How much charge puts ArH¹⁸⁺'s 1sσ level at −175.78125?

An electron in ℝ³ has H = −½Δ − λ(18/r_A + 1/r_B) in atomic units, with A and B fixed 0.08 apart. 1sσ is the lowest level with axial angular momentum 0. We enclose the coupling λ at which its energy is −175.78125.

Bounds are rounded outwards (lower ones down, upper ones up), and the denominator ⟨P·WP⟩ is rounded down. Gaps come from the printed bounds.

Put ξ = (r_A+r_B)/0.08, η = (r_B−r_A)/0.08 and ψ = e^(−0.75ξ)P(ξ,η). Times 2r_Ar_B, the equation becomes LP = λWP, with W = 1.52ξ + 1.36η ≥ 0.16 and
LP = −(ξ²−1)(P_ξξ − 1.5P_ξ) − 2ξ(P_ξ − 0.75P) − (1−η²)(P_ηη − 0.5625P) + 2ηP_η.
L is symmetric for the weight e^(−1.5ξ), under which ξ and η are independent, with ⟨ξ⟩ = 5/3, ⟨ξ²⟩ = 29/9, ⟨η²⟩ = 1/3, ⟨η⁴⟩ = 1/5, ⟨η⁶⟩ = 1/7, ⟨η⁸⟩ = 1/9 and ⟨η¹⁰⟩ = 1/11.

λ is the lowest eigenvalue of this problem, and Temple's bound needs a floor ρ under the second. The values of 1/λ are the eigenvalues of the attraction relative to −½Δ + 175.78125. For one charge Z they are (4/75)Z times 1 (once), 1/2, 1/3, …, from hydrogen's levels at m = 0. By Weyl's inequality, the sum's second is at most A's second plus B's first. So 1/λ₂ ≤ (24/25)(1/2) + (4/75)(1), and ρ = 15/8 will do. Adding the two top ones already gives λ ≥ 75/76.

L acts as
L(1) = 0.5625 + 1.5ξ − 0.5625η²,
L(η) = 2.5625η + 1.5ξη − 0.5625η³,
L(η²) = −2 + 6.5625η² + 1.5ξη² − 0.5625η⁴,
L(η³) = −6η + 12.5625η³ + 1.5ξη³ − 0.5625η⁵,
so P = 30 + 21η + 8η² + 2η³ has LP = 0.875 + 45ξ + 41.8125η + 31.5ξη + 35.625η² + 12ξη² + 13.3125η³ + 3ξη³ − 4.5η⁴ − 1.125η⁵ and WP = 45.6ξ + 40.8η + 31.92ξη + 28.56η² + 12.16ξη² + 10.88η³ + 3.04ξη³ + 2.72η⁴.
Then ⟨P·LP⟩/⟨P·WP⟩ ≈ 3868.123/3835.616, the mean, is between 1.00847 and 1.00848, so λ ≤ 1.00848. The residual f = LP − 1.01WP is
0.875 − 1.056ξ + 0.6045η − 0.7392ξη + 6.7794η² − 0.2816ξη² + 2.3237η³ − 0.0704ξη³ − 7.2472η⁴ − 1.125η⁵.
Averaged over η, f² is about 3.969 − 4.698ξ + 1.533ξ², and its exact coefficients give ⟨f²⟩ ≤ 1.08. The variance is at most ⟨f²/W⟩/⟨P·WP⟩, and W ≥ 0.16 puts that under 1.08/(0.16×3835.616) ≤ 0.00176. Temple's bound, mean − variance/(ρ − mean), is λ ≥ 1.00847 − 0.00176/(15/8 − 1.00848) ≥ 1.0064.

Goerisch's device recovers what W ≥ 0.16 wastes: for any polynomial w, ⟨f²/W⟩ ≤ 2⟨fw⟩ − ⟨Ww²⟩ + ⟨(f−Ww)²⟩/0.16. From 6.75 at w = 0, the best w of degrees (0,1) in ξ and η gives 5.31 (λ ≥ 1.00687), (1,2) gives 2.72 (λ ≥ 1.00765), (1,4) gives 1.12 (λ ≥ 1.00813), (2,6) gives 0.606 (λ ≥ 1.00828) and (4,8) gives 0.458 (λ ≥ 1.00833).

At w = 0, dropping any term but the 30 from 30 + 21η + 8η² + 2η³ leaves only λ ≤ 1.13 without 21η, [0.51, 1.02] without 8η² and [0.979, 1.009] without 2η³.

Lehmann's method maximizes Temple's bound over all P of given degrees in ξ and η, still with ρ = 15/8. The small w has the same degrees as P, and the large w, which the gap refers to, one more in ξ and two more in η. Each row raises whichever degree turns out to help more.
degrees | λ ≥ (small w) | λ ≥ (large w) | λ ≤ | gap/λ | time
(0,0) | none | 0.688 | 1.135 | 44% | 1 ms
(0,1) | 0.801 | 0.984 | 1.018 | 3.4% | 2 ms
(0,2) | 0.9949 | 1.0064 | 1.0088 | 0.24% | 3 ms
(0,3) | 1.00712 | 1.00822 | 1.00847 | 0.025% | 4 ms
(1,3) | 1.008157 | 1.008358 | 1.008437 | 0.0078% | 10 ms
(1,4) | 1.008302 | 1.008399 | 1.008433 | 0.0034% | 20 ms
(2,4) | 1.0084041 | 1.0084232 | 1.0084311 | 0.00078% | 40 ms
(3,4) | 1.0084230 | 1.0084284 | 1.0084309 | 0.00025% | 70 ms
(4,4) | 1.0084271 | 1.0084297 | 1.0084309 | 0.00012% | 0.1 s

By scaling, charges 18 and 1 at the distance 0.08λ have the energy (−175.78125)/λ². By the virial theorem, distance times energy falls as they part, so ArH¹⁸⁺ at 0.08 has 1sσ above (−175.78125)/1.008429 ≥ −174.4.